Weighted Anderson clusters for the spin-2 Heisenberg J₁–J₂ chain

Each site n ∈ ℤ has a spin Sₙ of length 2 (ħ = 1), and

H = Σₙ [Sₙ·Sₙ₊₁ + Sₙ·Sₙ₊₂].

Bound the ground-state energy per site, e, by sharing each coupling among its copies in a finite cluster, equally and then optimally.

Gaps come from the printed, rounded bounds.

If the translates of K add up to H, then e is at least K's lowest level. All bounds are verified and rounded outwards. On S₁S₂S₃, equal shares give

K = (1/2) (S₁·S₂ + S₂·S₃) + S₁·S₃.

For total spin 1, with S₁ + S₂ of length 1, 2 or 3, the matrix is [[−19/4, −3√35/20, 0], [−3√35/20, −21/4, −√10/5], [0, −√10/5, −6]]. The lowest sectors of K begin at −6 for total spin 0 (1 multiplet), −6.5 for 1 (3), −6 for 2 (5) and −4 for 3 (4). So e ≥ −6.5.

On S₁…S₄, equal shares give

K = (1/3) (S₁·S₂ + S₂·S₃ + S₃·S₄) + (1/2) (S₁·S₃ + S₂·S₄).

The lowest sectors of K begin at −7.074 for total spin 0 (5 multiplets), −6.652 for 1 (12), −5.810 for 2 (16) and −4.548 for 3 (17). So e ≥ −7.074.

The lowest multiplet has ⟨S₁·S₂⟩ = −4.46, ⟨S₂·S₃⟩ = 3.84 and ⟨S₃·S₄⟩ = −4.46. To first order, moving part of a positive coupling to a copy with a higher mean raises the level. Optimizing and rounding gives

K = 0.25 S₁·S₂ + 0.5 S₂·S₃ + 0.25 S₃·S₄ + 0.5 S₁·S₃ + 0.5 S₂·S₄.

The lowest sectors of K begin at −6.000 for total spin 0, −6.1733 for 1, −5.793 for 2 and −4.851 for 3. So e ≥ −6.174. This cluster's −6.157 in the table below uses the shares before rounding.

Matrix-product states of bond dimension χ give e ≤ −4.448 (χ = 2), −4.773 (χ = 4), −5.020 (χ = 8), −5.164 (χ = 16), −5.227 (χ = 32) and −5.238 (χ = 48). The table has each cluster's lower bound with equal shares, that level's total spin, and the bound with optimized shares. A gap is the distance to −5.238 as a fraction of |e| ≈ 5.238.

cluster | states | equal shares | total spin | gap | optimized | gap | time
S₁S₂S₃ | 125 | −6.5 | 1 | 24% | −6.5 | 24% | 0.01 s
S₁…S₄ | 625 | −7.074 | 0 | 35% | −6.157 | 18% | 0.04 s
S₁…S₅ | 3125 | −6.028 | 1 | 15% | −5.579 | 6.5% | 0.2 s
S₁…S₆ | 15625 | −6.147 | 0 | 17% | −5.536 | 5.7% | 1 s

So −5.536 ≤ e ≤ −5.238. The lower bound comes from the row S₁…S₆, by a separate certificate that is not printed. On S₁…S₅ optimizing gains 0.449. With the rest kept equal, reweighting Sₙ·Sₙ₊₁ alone recovers 85% of the unrounded gain; Sₙ·Sₙ₊₂ alone, 56% (separate gains need not add up).

On S₁…S₆, the rounded shares below, listed from left to right, prove e ≥ −5.537. This cluster's −5.536 in the table above uses the shares before rounding. At the optimum, some state of the lowest level gives all copies of a term one mean. The means are uncertified.

term | copies' means at equal shares | new shares | common mean at the optimum | trial state
Sₙ·Sₙ₊₁ | −4.82, 2.79, −3.32, 2.79, −4.82 | 0.09, 0.25, 0.32, 0.25, 0.09 | −1.171 | −1.181
Sₙ·Sₙ₊₂ | −4.28, −5.06, −5.06, −4.28 | 0.22, 0.28, 0.28, 0.22 | −4.365 | −4.058

Periodic rings have the uncertified energies per site −3.0000 for 5 sites (above [−5.536, −5.238]) and −5.0000 for 6 (above).

With coupling J on Sₙ·Sₙ₊₂, the cluster S₁…S₄ has these rounded best shares. The upper bounds use χ ≤ 16.

J | equal-share bound | shares of Sₙ·Sₙ₊₁ | Sₙ·Sₙ₊₂ | e ≥ | e ≤
0.25 | −4.171 | 0.25, 0.5, 0.25 | 0.125, 0.125 | −4 | −3.963
0.5 | −4.537 | 0.25, 0.5, 0.25 | 0.25, 0.25 | −4 | −3.639
1.5 | −9.828 | 0.25, 0.5, 0.25 | 0.75, 0.75 | −9 | −7.263
2 | −12.665 | 0.25, 0.5, 0.25 | 1, 1 | −12 | −9.556